Ground-state bootstrap of coupled anharmonic modes

On the whole of ℝ², with ħ = 1, H = ½(p_x² + p_y²) + V and
  V = 0.25x⁴ + 0.5y² + 0.25y⁴ + 0.25xy² − 2y.
Bound the ground energy E₀ on both sides.

Bounds, including derived ones, are rounded outwards (lower ones down, upper ones up). Widths, growth factors and percentages come from the printed numbers, and keep two significant digits.

The partial derivatives of V are
  V_x = x³ + 0.25y²
  V_y = y³ + 0.5xy + y − 2
Stationarity, ⟨[H, O]⟩ = 0, gives
  O = xp_x: ⟨p_x²⟩ = ⟨x⁴⟩ + 0.25⟨xy²⟩
  O = yp_y: ⟨p_y²⟩ = ⟨y⁴⟩ + 0.5⟨xy²⟩ + ⟨y²⟩ − 2⟨y⟩
  O = p_x: ⟨x³⟩ + 0.25⟨y²⟩ = 0
  O = p_y: ⟨y³⟩ + 0.5⟨xy⟩ + ⟨y⟩ − 2 = 0
So E₀ = ⟨ε⟩, with ε = 0.75x⁴ + 0.75y⁴ + 0.625xy² + y² − 3y.

Every state has ⟨O†O⟩ ≥ 0, and the ground state also has ⟨O†[H, O]⟩ ≥ 0, as O cannot lower its energy. For O = ∂_x + W, with a polynomial W, these are ⟨P⟩ ≥ 0 and ⟨N⟩ ≥ 0, where
  P = xV_x + W² − W_x, N = ½V_xx − 2WV_x + 0.5|∇W|², and likewise in the other variables.

From below:
  O = ∂_x + 0.16 + 0.77x − 0.2y − 0.16x² + 0.22y²: P₁ = 1.0256x⁴ − 0.0704x²y² + 0.0484y⁴ − 0.2464x³ + 0.064x²y + 0.5888xy² − 0.088y³ + 0.5417x² − 0.308xy + 0.1104y² + 0.5664x − 0.064y − 0.7444
  O = ∂_y − 1.3 + 0.16x + 1.1y + 0.01x² + 0.44y²: P₂ = 0.0001x⁴ + 0.0088x²y² + 1.1936y⁴ + 0.0032x³ + 0.022x²y + 0.6408xy² + 0.968y³ − 0.0004x² + 0.352xy + 1.066y² − 0.416x − 5.74y + 0.59
  ε − 0.5P₁ − 0.5P₂ = 0.23715x⁴ + 0.0308x²y² + 0.129y⁴ + 0.1216x³ − 0.043x²y + 0.0102xy² − 0.44y³ − 0.27065x² − 0.022xy + 0.4118y² − 0.0752x − 0.098y + 0.0772
This equals −0.076 + vᵀGv, where the positive pivots of G's Gaussian elimination show that it is a sum of squares:
  v = (y², x², y, x, 1), G = [0.129, 0.0154, −0.22, 0.0051, 0.007; 0.0154, 0.23715, −0.0215, 0.0608, −0.15; −0.22, −0.0215, 0.3978, −0.011, −0.049; 0.0051, 0.0608, −0.011, 0.02935, −0.0376; 0.007, −0.15, −0.049, −0.0376, 0.1532], pivots ≈ 0.13, 0.24, 0.023, 0.013, 0.0031
Hence E₀ ≥ −0.076.

From above:
  O = ∂_x + 1.7x + 0.1y: N₃ = −3.4x⁴ − 0.2x³y − 0.85xy² − 0.05y³ + 1.5x² + 1.45
  O = ∂_y + 0.1x + 2.1y: N₄ = −0.2xy³ − 4.2y⁴ − 0.1x²y − 2.1xy² − 0.2xy − 2.7y² + 0.65x + 8.4y + 2.71
  −ε − 0.29N₃ − 0.27N₄ + 0.01V_x − 0.5V_y = 0.236x⁴ + 0.058x³y + 0.054xy³ + 0.384y⁴ + 0.01x³ + 0.027x²y + 0.1885xy² − 0.4855y³ − 0.435x² − 0.196xy − 0.2685y² − 0.1755x + 0.232y − 0.1522
This equals −0.56 + vᵀGv:
  v = (y², xy, x², y, x, 1), G = [0.384, 0.027, −0.008, −0.24275, 0.116, −0.217; 0.027, 0.016, 0.029, −0.02175, −0.00094, −0.0358; −0.008, 0.029, 0.236, 0.01444, 0.005, −0.243; −0.24275, −0.02175, 0.01444, 0.1655, −0.0622, 0.116; 0.116, −0.00094, 0.005, −0.0622, 0.051, −0.08775; −0.217, −0.0358, −0.243, 0.116, −0.08775, 0.4078], pivots ≈ 0.38, 0.014, 0.17, 0.0084, 0.0028, 0.011
Hence E₀ ≤ 0.56.

Give weight 1 to x and y and weight 2 to each momentum. Both conditions, for all O up to a total weight, and stationarity, for products of two such O, form a semidefinite program in the moments. Its least and greatest ⟨H⟩ bound E₀, and its duals are checked exactly. The width between the bounds is relative to the zero-point energy, E₀ − min V ≈ 1.49.

constraints | free moments | lower | upper | width | seconds
⟨V⟩ with position moments only | 14 | −1.3818 | none | — | 0.01
weight 2, without ⟨O†[H, O]⟩ ≥ 0 | 11 | −0.04 | none | — | 0.02
weight 2 (8 operators) | 17 | −0.04 | 0.43 | 0.32 | 0.03
weight 3 (16 operators) | 35 | 0.1091 | 0.127 | 0.012 | 0.08
weight 4 (30 operators) | 52 | 0.111738 | 0.11208 | 2.3×10⁻⁴ | 0.4
weight 5 (50 operators) | 85 | 0.11174839 | 0.11174879 | 2.7×10⁻⁷ | 2

Trial states give E₀ ≤ 0.1186 (Hartree product) and E₀ ≤ 0.11174842 (44 oscillator states a variable). The bootstrap's upper bound passes the first at weight 4.

With constraints left out at weight 4, each bound's distance from the opposite end of the best interval, [0.11174839, 0.11174842], grows by the factor in brackets:

restriction | lower | upper
no O above weight 2 mixes variables | 0.111698 (×4.8) | 0.11248 (×2.2)
⟨O†O⟩ only without momenta | 0.017 (×9100) | 0.155 (×130)
⟨O†O⟩ only to weight 3 | 0.1105 (×120) | 0.1172 (×16)
no O of weight 4 acts on x | 0.1099 (×180) | 0.126 (×43)
no O of weight 4 acts on y | 0.11098 (×74) | 0.1131 (×4.1)

The same constraints bound other means. The further columns are uncertified.

mean of | certified at weight 4 | a loose optimum at weight 2, without ⟨O†[H, O]⟩ ≥ 0 | Hartree product state
x | [−0.20138, −0.20054] | −0.13 | −0.20
y | [0.84392, 0.84411] | 0.82 | 0.84
x² | [0.4901, 0.4915] | 0.65 | 0.49
y² | [0.98254, 0.98277] | 0.96 | 0.98
xy | [−0.20112, −0.20044] | −0.16 | −0.17
x⁴ | [0.63848, 0.63917] | 0.46 | 0.63
p_x² | [0.57559, 0.57612] | 0.40 | 0.58

The variance of x is at least 0.449, so the dipole sum rule makes its polarizability at least 4 × 0.449² ≥ 0.806. A Gaussian with variances 0.43 and 0.26, centred at (−0.18, 0.84), gives E₀ ≤ 0.1411, above the best upper bound by 2.0% of the zero-point energy. The harmonic approximation min V + ½Σω, with min V ≈ −1.3817 and ω ≈ 1.108, 2.073, gives 0.2088, which is provably too high.